Weighted clusters for the spin-1 bilinear-biquadratic model on the J₁–J₂–J₃ honeycomb lattice, J = (−1, −0.3, −1), b = 2

Spins 1 sit on the infinite J₁–J₂–J₃ honeycomb lattice. Its 2D cell has two sites (A1, A2), and A2(−1,0) is A2 shifted by (−1,0) cells. Each cell's twelve bonds form three symmetry classes:
class 1, J₁ = −1: A1–A2, A1–A2(−1,0), A1–A2(0,−1) (first neighbours, making a connected net)
class 2, J₂ = −0.3: A1–A1(1,0), A1–A1(0,1), A1–A1(1,−1), A2–A2(1,0), A2–A2(0,1), A2–A2(1,−1) (second neighbours, making separate nets)
class 3, J₃ = −1: A1–A2(1,−1), A1–A2(−1,1), A1–A2(−1,−1) (third neighbours, making separate nets)
H = Σ J [Sᵢ·Sⱼ + b (Sᵢ·Sⱼ)²] counts each bond once, with b = 2 and ħ = 1. Bound the ground-state energy per site, e.

Bounds are rounded outwards (lower ones down, upper ones up), and a tiny safety margin can shift even round values. Gaps and percentages come from the printed numbers.

Let c₁, c₂, c₃ be the means of ⟨S·S⟩ over each class and q₁, q₂, q₃ those of ⟨(S·S)²⟩ over each class. Then e = −1.5 c₁ − 0.9 c₂ − 1.5 c₃ − 3q₁ − 1.8 q₂ − 3q₃. One bond has S·S = −2, −1, 1 at total spin 0, 1, 2, with levels −6, −1, −3 in classes 1 and 3; −1.8, −0.3, −0.9 in class 2. Term by term, e ≥ −3 × 6 − 3 × 1.8 = −23.4000.

Any state bounds e from above. These repeat a unit along the given cell vectors, perhaps with commuting or disjoint gates on top, so that interval arithmetic can evaluate them on the infinite lattice.
optimized unit | repeated by | e ≤
two unentangled spins | (1,0) (0,1) | −15.6 + 10⁻⁶
one 10-site cluster | (2,−3) (1,1) | −15.7654
two 10-site clusters joined by six 3-site and one 2-site gate | (5,−5) (1,1) | −15.8232

For Anderson's cluster bound, spread one cell's total couplings, −3 for c₁, −1.8 for c₂, −3 for c₃, −6 for q₁, −3.6 for q₂ and −6 for q₃, over the matching terms in a cluster, to make an operator W. Averaged over its symmetry copies, ⟨W⟩ = 2e in the ground state, so e ≥ λ/2 for its lowest eigenvalue λ. The weights can be tuned, and other terms added with weights that cancel over equivalent places, since neither changes that average. These are six of 49 clusters tried with tuned weights, each the best trade-off of bound and simplicity in its size range, except III, picked as a weaker contrast:
I, A1 with three of its twelve neighbours: A1, A2(−1,−1), A2(−1,0), A2(0,−1)
II, a triangle with two of its 16 neighbours: A1, A2, A1(1,0), A1(1,1), A1(−1,1)
III, a 6-site simplex: A1, A2, A1(1,0), A2(0,−1), A1(1,−1), A2(1,−1)
IV, A1 with six of its twelve neighbours: A1, A2, A2(−1,0), A2(0,−1), A2(1,−1), A2(−1,1), A2(−1,−1)
V, a triangle with five of its 16 neighbours: A1, A2, A1(1,0), A1(0,1), A2(0,1), A2(−1,1), A2(1,0), A2(−1,0)
VI, a triangle with six of its 16 neighbours: A1, A2, A1(1,0), A1(0,1), A1(1,−1), A2(1,0), A2(−1,0), A1(1,1), A1(−1,1)

The table has certified lower bounds on e, with the number of free weights in brackets. The gap is from a row's best bound to the best trial state's energy, relative to 5.4232, that state's depth below the infinite-temperature energy −10.4.
cluster | sites | bonds by class | equal weights | tuned weights | added pair terms | added four-site terms | gap | seconds
I | 4 | 2+3+1 | −18.3856 | −18.2001 (2) | none free | none free | 44% | 0.1
II | 5 | 2+3+2 | −17.3407 | −17.3369 (2) | none free | none free | 28% | 0.2
III | 6 | 6+6+3 | −17.4016 | none free | none free | none free | 29% | 0.1
IV | 7 | 3+9+3 | −16.7987 | −16.7953 (2) | none free | none free | 18% | 0.2
V | 8 | 7+10+4 | −17.0508 | −16.7170 (18) | −16.7168 (20) | −16.7168 (53) | 16% | 20
VI | 9 | 7+11+5 | −16.7285 | −16.5073 (20) | −16.5070 (28) | not run | 13% | 7
On VI, tuned weights close 24% of the gap from −16.7285 and added pair terms 0.033%. The 5 sites of II beat the 6 of III by 0.0647.

Number the sites of IV from 1 to 7. Each row's terms share its weight evenly.
for | terms | equal weight | mean in a ground state of that W | tuned weight
c₁ | 1–2, 1–3, 1–4 | −3 | −0.315 | −3
c₂ | 2–3, 2–4, 3–4 | −0.6 | −0.285 | 3.5
c₂ | 2–5, 2–6, 3–6, 3–7, 4–5, 4–7 | −1.2 | −0.344 | −5.3
c₃ | 1–5, 1–6, 1–7 | −3 | −0.345 | −3
q₁ | 1–2, 1–3, 1–4 | −6 | 2.307 | −6
q₂ | 2–3, 2–4, 3–4 | −1.2 | 2.280 | 2.6
q₂ | 2–5, 2–6, 3–6, 3–7, 4–5, 4–7 | −2.4 | 2.339 | −6.2
q₃ | 1–5, 1–6, 1–7 | −6 | 2.328 | −6
Equal weights let q₂ be 2.280 on 2–3 but 2.339 on the equivalent 2–5. Tuning gives these two terms the weights 0.87 and −1.0, and both means become 2.312 in a mixture of the tuned W's lowest states. For total Sᶻ = 0, 1, 2, 3, 4, W's lowest levels are −33.5906, −33.5906, −32.3041, −32.3041, −30.0362, and no other sector goes below the least of them. With these rounded weights, interval Cholesky factorization proves W ≥ −33.5907, so e ≥ −16.7954. The table's −16.7953 comes from a separate certificate, with the weights tuned to seven decimals.

The best lower bound is the table's entry for VI with added pair terms, whose certificate isn't printed. So −16.5070 ≤ e ≤ −15.8232, which is 0.2232 to 0.9070 below the unentangled state's −15.6.
uncertified mean | optimum of cluster VI | best trial state | difference × coefficient in e
c₁ | −0.2506 | −0.1526 | −0.1470
c₂ | −0.2150 | −0.0266 | −0.1696
c₃ | −0.2521 | −0.1003 | −0.2277
q₁ | 2.2458 | 2.1338 | 0.3360
q₂ | 2.2123 | 2.0048 | 0.3735
q₃ | 2.2449 | 2.0721 | 0.5184
The last column adds up to 0.6836, which differs from cluster VI's gap of 0.6838 owing to rounding.

Retuning cluster V, without added terms, at other values of b gives these bounds, beside some of its uncertified means:
b | e ≥ | q₁ | q₂ | q₃
0.5 | −5.8501 | 1.00 | 1.00 | 1.00
1 | −7.8001 | 1.79 | 1.79 | 1.79
1.5 | −12.2580 | 2.28 | 2.29 | 2.29
2.5 | −21.1764 | 2.26 | 2.30 | 2.30
3 | −25.6363 | 2.26 | 2.30 | 2.31
4 | −34.5579 | 2.25 | 2.29 | 2.32
Used as a trial state at another b, the original ground state has energy e + (−1.5 q₁ − 0.9 q₂ − 1.5 q₃)(b − 2), which can't be below that row's bound. Since e ≤ −15.8232, b = 4 gives 1.5 q₁ + 0.9 q₂ + 1.5 q₃ ≤ (−34.5579 + 15.8232)/(−2) ≤ 9.368 and b = 1 gives 1.5 q₁ + 0.9 q₂ + 1.5 q₃ ≥ (−7.8001 + 15.8232)/1 ≥ 8.023.